Critical couplings of the Woods–Saxon well of radius 8 in two dimensions, from Birman–Schwinger traces

In the continuum in two dimensions, H = −∇² − g v(r) (ħ = 1, mass ½), with v(r) = 1/(1 + e^(r − 8)). Bound states with |m| = 1 appear at couplings g₁ < g₂ < …. Bound the first two from the sums Tₙ = Σⱼ gⱼ⁻ⁿ, then repeat for |m| = 2 and for |m| = 3.

Bounds are rounded outwards (lower ones down, upper ones up). Percentages come from the printed numbers.

At zero energy the radial function is r f, with f″ + 3f′/r = −g v f and f(0) = 1. It decays when the Jost function D(g) = f(∞) vanishes. Expanding f = Σ(−g)ⁿfₙ gives f₀ = 1 and fₙ₊₁(r) = ∫₀^r s v(s) [1 − (s/r)²] fₙ(s) ds/2, and these nested integrals were enclosed with piecewise Taylor polynomials in 0.6 s. With D = Σ(−g)ⁿdₙ:

d₁ = ∫ r v dr/2 ≈ 16.82230
d₂ ≈ 77.43855, d₃ ≈ 165.4012, d₄ ≈ 203.9597, d₅ ≈ 163.8209, d₆ ≈ 92.54644

Decimals are shown rounded, and later steps use unrounded values. D is the determinant Π(1 − g/gⱼ) of a positive kernel, so T₁ = d₁, T₂ = d₁T₁ − 2d₂, and so on by Newton's identities:

T₂ ≈ 282.9898 − 154.8771 ≈ 128.1127
T₃ ≈ 2155.149 − 1302.694 + 496.2036 ≈ 1348.659
T₄ ≈ 22687.54 − 9920.858 + 2782.429 − 815.8386 ≈ 14733.27
T₅ ≈ 161987.4, T₆ ≈ 1783217

Positivity means Tₙ^(−1/n) < g₁ < Tₙ₋₁/Tₙ. By Bonferroni's inequalities, the first zero of D cut off at order n is a lower bound for odd n and an upper one for even n. A validated node count gives 0.090811036 < g₁ < 0.090811037, and brackets give each printed bound's relative error, from the middle of that interval.

n | Tₙ^(−1/n) | Tₙ₋₁/Tₙ | zero at order n
1 | 0.0594 (35%) | none | 0.0594 (35%)
2 | 0.0883 (2.8%) | 0.1314 (45%) | none
3 | 0.09051 (0.33%) | 0.0950 (4.6%) | 0.0889 (2.1%)
4 | 0.090766 (0.050%) | 0.09154 (0.80%) | 0.09097 (0.18%)
5 | 0.0908037 (0.0081%) | 0.09096 (0.16%) | 0.0908030 (0.0088%)
6 | 0.0908097 (0.0015%) | 0.090840 (0.032%) | 0.09081135 (0.00035%)

Four traces also define a 2×2 Ritz problem, (T₁ − gT₂)(T₃ − gT₄) = (T₂ − gT₃)², or g² − 1.093663g + 0.09141659 = 0. Its roots G₁ ≈ 0.091191 and G₂ ≈ 1.0025 give g₁ ≤ 0.09120, 1.9 times closer than T₃/T₄, and g₂ ≤ 1.003. Taking G₂⁻⁴ ≈ 0.990 out of T₄ raises that trace's bound from 0.0907664 to g₁ ≥ 0.0907679, which removes 3.4% of its error. Taking G₁⁻² ≈ 120.25 out of T₂ gives g₂ ≥ 0.356, which is 18% below the node count's g₂ ≈ 0.43532.

For |m| = 2, the kernel is [1 − (s/r)⁴]/4:
d₁ = ∫ r v dr/4 ≈ 8.411150
d₂ ≈ 25.34204, d₃ ≈ 39.78035, d₄ ≈ 38.48804
T₂ ≈ 70.7474386 − 50.6840844 ≈ 20.06335
T₃ ≈ 168.755874 − 213.155710 + 119.341063 ≈ 74.94123
T₄ ≈ 630.3419 − 508.4464 + 334.5985 − 153.9521 ≈ 302.5419
Then g² − 2.294211g + 0.5019722 = 0, so 0.23978 ≤ g₁ ≤ 0.2450 and, from T₂, 0.542 ≤ g₂ ≤ 2.05.

For |m| = 3, the kernel is [1 − (s/r)⁶]/6:
d₁ = ∫ r v dr/6 ≈ 5.607433
d₂ ≈ 12.51520, d₃ ≈ 15.47605, d₄ ≈ 12.28228
T₂ ≈ 31.443306 − 25.030397 ≈ 6.412909
T₃ ≈ 35.95996 − 70.17814 + 46.42816 ≈ 12.20998
T₄ ≈ 68.46663 − 80.25883 + 86.78093 − 49.12914 ≈ 25.85959
Then g² − 3.981961g + 1.632150 = 0, so 0.4434 ≤ g₁ ≤ 0.464 and, from T₃, 0.76 ≤ g₂ ≤ 3.52.

In these two cases node counts give g₁ ≈ 0.24056 and 0.44725, and g₂ ≈ 0.72252 and 1.0659, so g₂/g₁ goes from 4.79 to 3.00 and 2.38. Bargmann's 1/T₁ now falls short of g₁ by 51% and 60%, and T₂^(−1/2) by 7.2% and 12%. These intervals don't order the second |m| = 1 level and the first |m| = 3 level, which the node count puts at g ≈ 0.43532 and 0.44725.